Binary alloy on the hcp lattice, with V₁, V₁′ and Y

The infinite hcp lattice consists of the integer points (x, y, z) with x − y ≡ 0 mod 3 for even z and x − y ≡ 1 mod 3 for odd z, with metric R² = x² + xy + y² + 2z². Each site has an occupation n = 0 or 1, and H = Σ V nᵢnⱼ + Σ Y nᵢnⱼnₖnₗ, counting each pair once, with couplings labelled by symmetry class. A solute atom has n = 1, and a host atom n = 0. Y acts on every image of the regular tetrahedron (2,−1,0), (0,0,0), (1,1,0), (1,0,1) (2 per site).

class | R² | example | pairs per site
1 | 3 | (0,0,0) to (1,1,0), Δz = 0 | 3
1′ | 3 | (0,0,0) to (1,0,1), Δz = ±1 | 3

Bound the least energy per site E₀ at each concentration θ from 0 to 1, for (V₁, V₁′, Y) = (12, 8, −5), (8, 3, 4), (5, 5, −2), (10, −3, −3), (4, 3, −2), (20, −5, −8), (4, −4, 1) and (−4, 2, 1).

With spatial averages θ = ⟨n⟩, P = ⟨nᵢnⱼ⟩ and U = ⟨nᵢnⱼnₖnₗ⟩, the energy per site is E = 3V₁P₁ + 3V₁′P₁′ + 2YU. An inequality that holds in every state of a small cluster can be averaged over all the cluster's symmetry images. That makes it a linear constraint on these moments in any configuration, periodic or not. Below, a, b, c, … are the values on a cluster's sites, in order, and brackets give the classes of their pairs. Coexisting domains of two structures attain the chord between their points (θ, E). Kanamori's method proves a chord to be E₀ by writing E minus the chord as a sum of nonnegative terms.

For (12, 8, −5), E = 36P₁ + 24P₁′ − 10U. A search of periodic cells suggests these structures, with moments (θ, P₁, P₁′, U):
I: the pure host; (0, 0, 0, 0); E = 0
II: solute atoms only at (0,0,0), (0,2,1), with periods (0,0,2), (2,2,0), (−2,4,0) (8-site cell, D0₁₉ order); (1/4, 0, 0, 0); E = 0
III: solute atoms only where x ≡ 0 mod 3 (6-site cell, space group Cmcm); (1/3, 0, 1/9, 0); E = 8/3
IV: solute atoms only where x + y ≡ 0 mod 2 (4-site cell, B19 order); (1/2, 1/6, 1/6, 0); E = 10
V: host atoms only where x ≡ 0 mod 3 (6-site cell, space group Cmcm); (2/3, 1/3, 4/9, 0); E = 68/3
VI: the pure solute; (1, 1, 1, 1); E = 50

On the regular tetrahedron a (2,−1,0), b (0,0,0), c (1,1,0), d (1,0,1) [ab, ac, bc in class 1; abcd in U], ⟨3abc(1−d) + ab(1−c) + ac(1−b) + bc(1−a)⟩ = 3P₁ − 3U, so L₁ = P₁ − U ≥ 0.
Chord I–II is exact, as E = 10L₁ + 26P₁ + 24P₁′ ≥ 0.
On the regular tetrahedron a (2,−1,0), b (0,0,0), c (1,1,0), d (1,0,1), add these lines, whose means follow the arrows:
  −(a + b + c + d) → −4θ
  ab + ac + bc → 3P₁
  ad + bd + cd → 3P₁′
  −3abcd → −3U
Over 2⁴ states the least sum is −1, so L₂ = 1 − 4θ + 3P₁ + 3P₁′ − 3U ≥ 0.
Chord II–III is exact, as E − (32θ − 8) = 8L₂ + 12P₁ + 14U ≥ 0.
On the sites of L₁, L₃ = ⟨abc(1−d) + (1−a)(1−b)(1−c)⟩ = 1 − 3θ + 3P₁ − U ≥ 0.
Chord III–IV is exact, as E − (44θ − 12) = 8L₂ + 4L₃ + 18U ≥ 0.
On the regular tetrahedron a (2,−1,0), b (0,0,0), c (1,1,0), d (1,0,1) [ab, ac, bc in class 1; ad, bd, cd in 1′; abcd in U], L₄ = ⟨a(1−b)(1−c)(1−d) + (1−a)(1−c)(1−d) + (1−a)(1−b)(1−d) + (1−a)(1−b)(1−c)⟩ = 3 − 8θ + 3P₁ + 3P₁′ − U ≥ 0.
Chord IV–V is exact, as E − (76θ − 28) = 4L₃ + 8L₄ + 2U ≥ 0.
On (0,0,0), (1,1,0) [in class 1], L₅ = ⟨(1−a)(1−b)⟩ = 1 − 2θ + P₁ ≥ 0.
Chord V–VI is exact, as E − (82θ − 32) = 2L₃ + 8L₄ + 6L₅ ≥ 0.

The formation energies E − 50θ are −25/2 (II), −14 (III), −15 (IV) and −32/3 (V). A linear program at fixed θ also bounds E₀, starting from the range that the one-site moment leaves each term alone (Fréchet's inequalities). The table gives its bound at the θ of II, III, IV and V as larger clusters are admitted, and the worst gap there, relative to the 35/8 by which IV beats a random arrangement with the same θ, which has E = 115/8.

θ | 1/4 | 1/3 | 1/2 | 2/3 | gap
each term alone (Fréchet) | −5/2 | −10/3 | −5 | 40/3 | 343%
plus L on ≤ 4 sites | 0 | 8/3 | 10 | 68/3 | 0

For (8, 3, 4), E = 24P₁ + 9P₁′ + 8U. The candidates are:
I: θ = 0, E = 0
II: θ = 1/4, E = 0
III: θ = 1/3, E = 1
IV: θ = 1/2, E = 11/2
V: θ = 2/3, E = 12
VII: host atoms only at (0,0,0), (0,2,1), with periods (0,0,2), (2,2,0), (−2,4,0) (8-site cell, D0₁₉ order); (3/4, 1/2, 1/2, 0); E = 33/2
VI: θ = 1, E = 41

Chord I–II is exact, as E = 24P₁ + 9P₁′ + 8U ≥ 0.
Chord II–III is exact, as E − (12θ − 3) = 3L₂ + 15P₁ + 17U ≥ 0.
Chord III–IV is exact, as E − (27θ − 8) = 3L₂ + 5L₃ + 22U ≥ 0.
Chord IV–V is exact, as E − (39θ − 14) = 5L₃ + 3L₄ + 16U ≥ 0.
Chord V–VII is exact, as E − (54θ − 24) = 3L₄ + 15L₅ + 11U ≥ 0.
On (0,0,0), (1,0,1) [in class 1′], L₆ = ⟨(1−a)(1−b)⟩ = 1 − 2θ + P₁′ ≥ 0.
On the regular tetrahedron a (2,−1,0), b (0,0,0), c (1,1,0), d (1,0,1) [ad, bd, cd in class 1′; abcd in U], L₇ = ⟨ad(1−b)(1−c) + d(1−a)(1−c) + d(1−a)(1−b)⟩ = 2θ − 3P₁′ + U ≥ 0.
Chord VII–VI is exact, as E − (98θ − 57) = 8L₄ + 33L₆ + 16L₇ ≥ 0.
The formation energies E − 41θ are −41/4 (II), −38/3 (III), −15 (IV), −46/3 (V) and −57/4 (VII).

For (5, 5, −2), E = 15P₁ + 15P₁′ − 4U. The candidates are:
I: θ = 0, E = 0
II: θ = 1/4, E = 0
IV: θ = 1/2, E = 5
VII: θ = 3/4, E = 15
VI: θ = 1, E = 26

Chord I–II is exact, as E = 4L₁ + 11P₁ + 15P₁′ ≥ 0.
Chord II–IV is exact, as E − (20θ − 5) = 5L₂ + 11U ≥ 0.
Chord IV–VII is exact, as E − (40θ − 15) = 5L₄ + U ≥ 0.
Chord VII–VI is exact, as E − (44θ − 18) = 5L₄ + 3L₆ + L₇ ≥ 0.
The formation energies E − 26θ are −13/2 (II), −8 (IV) and −9/2 (VII).

For (10, −3, −3), E = 30P₁ − 9P₁′ − 6U. The candidates are:
I: θ = 0, E = 0
III: θ = 1/3, E = −1
VIII: solute atoms only where x + y + z ≡ 0 mod 2 (4-site cell, space group Pmmn); (1/2, 1/6, 1/3, 0); E = 2
V: θ = 2/3, E = 6
VI: θ = 1, E = 15

On the regular tetrahedron a (2,−1,0), b (0,0,0), c (1,1,0), d (1,0,1) [ab, ac, bc in 1; ad, bd, cd in 1′], the integer N = a+b+c−d has ⟨N⟩ = 2θ and ⟨N²⟩ = 4θ + 6P₁ − 6P₁′, so N(N−1) ≥ 0 gives L₈ = θ + 3P₁ − 3P₁′ ≥ 0.
Chord I–III is exact, as E + 3θ = 6L₁ + 3L₈ + 15P₁ ≥ 0.
Chord III–VIII is exact, as E − (18θ − 7) = 7L₃ + 3L₈ + U ≥ 0.
Chord VIII–V is exact, as E − (24θ − 10) = 10L₃ + 3L₇ + U ≥ 0.
Chord V–VI is exact, as E − (27θ − 12) = 9L₃ + 3L₅ + 3L₇ ≥ 0.
The formation energies E − 15θ are −6 (III), −11/2 (VIII) and −4 (V). At θ = 1/3 the linear program's bound, with Fréchet's inequalities always kept, drops from −1 to −2 without L₈. No other single L matters there.

For (4, 3, −2), E = 12P₁ + 9P₁′ − 4U. The candidates are:
I: θ = 0, E = 0
II: θ = 1/4, E = 0
III: θ = 1/3, E = 1
IV: θ = 1/2, E = 7/2
VI: θ = 1, E = 17

Chord I–II is exact, as E = 4L₁ + 8P₁ + 9P₁′ ≥ 0.
Chord II–III is exact, as E − (12θ − 3) = 3L₂ + 3P₁ + 5U ≥ 0.
Chord III–IV is exact, as E − (15θ − 4) = 3L₂ + L₃ + 6U ≥ 0.
Chord IV–VI is exact, as E − (27θ − 10) = L₃ + 3L₄ ≥ 0.
The formation energies E − 17θ are −17/4 (II), −14/3 (III) and −5 (IV). At θ = 1/2 the linear program's bound drops from 7/2 to 13/4 without L₃. No other single L matters there.

For (20, −5, −8), E = 60P₁ − 15P₁′ − 16U. The candidates are:
I: θ = 0, E = 0
III: θ = 1/3, E = −5/3
VIII: θ = 1/2, E = 5
VI: θ = 1, E = 29

Chord I–III is exact, as E + 5θ = 16L₁ + 5L₈ + 29P₁ ≥ 0.
On the sites of L₄, L₉ = ⟨bc(1−d) + ac(1−d) + ab(1−d) + d(1−a)(1−b)(1−c)⟩ = θ + 3P₁ − 3P₁′ − U ≥ 0.
Chord III–VIII is exact, as E − (40θ − 15) = 15L₃ + 4L₈ + L₉ ≥ 0.
Chord VIII–VI is exact, as E − (48θ − 19) = 19L₃ + 4L₇ + L₉ ≥ 0.
The formation energies E − 29θ are −34/3 (III) and −19/2 (VIII).

For (4, −4, 1), E = 12P₁ − 12P₁′ + 2U. The candidates are:
I: θ = 0, E = 0
VIII: θ = 1/2, E = −2
V: θ = 2/3, E = −4/3
VI: θ = 1, E = 2

Chord I–VIII is exact, as E + 4θ = 4L₈ + 2U ≥ 0.
Chord VIII–V is exact, as E − (4θ − 4) = 4L₃ + 4L₇ + 2U ≥ 0.
Chord V–VI is exact, as E − (10θ − 8) = 2L₃ + 6L₅ + 4L₇ ≥ 0.
The formation energies E − 2θ are −3 (VIII) and −8/3 (V).

For (−4, 2, 1), E = −12P₁ + 6P₁′ + 2U. The candidates are:
I: θ = 0, E = 0
IX: solute atoms only where z ≡ 0 mod 2 (2-site cell, space group P-6m2); (1/2, 1/2, 0, 0); E = −6
VI: θ = 1, E = −4

On the sites of L₅, L₁₀ = ⟨a(1−b)⟩ = θ − P₁ ≥ 0.
Chord I–IX is exact, as E + 12θ = 12L₁₀ + 6P₁′ + 2U ≥ 0.
On the sites of L₂, add:
  2(a + b + c) → 6θ
  −2(ab + ac + bc) → −6P₁
  −(ad + bd + cd) → −3P₁′
  3abcd → 3U
Over 2⁴ states the least sum is 0, so L₁₁ = 2θ − 2P₁ − P₁′ + U ≥ 0.
Chord IX–VI is exact, as E − (4θ − 8) = 8L₆ + 8L₁₀ + 2L₁₁ ≥ 0.

The searches whose results were kept took 0.8 s.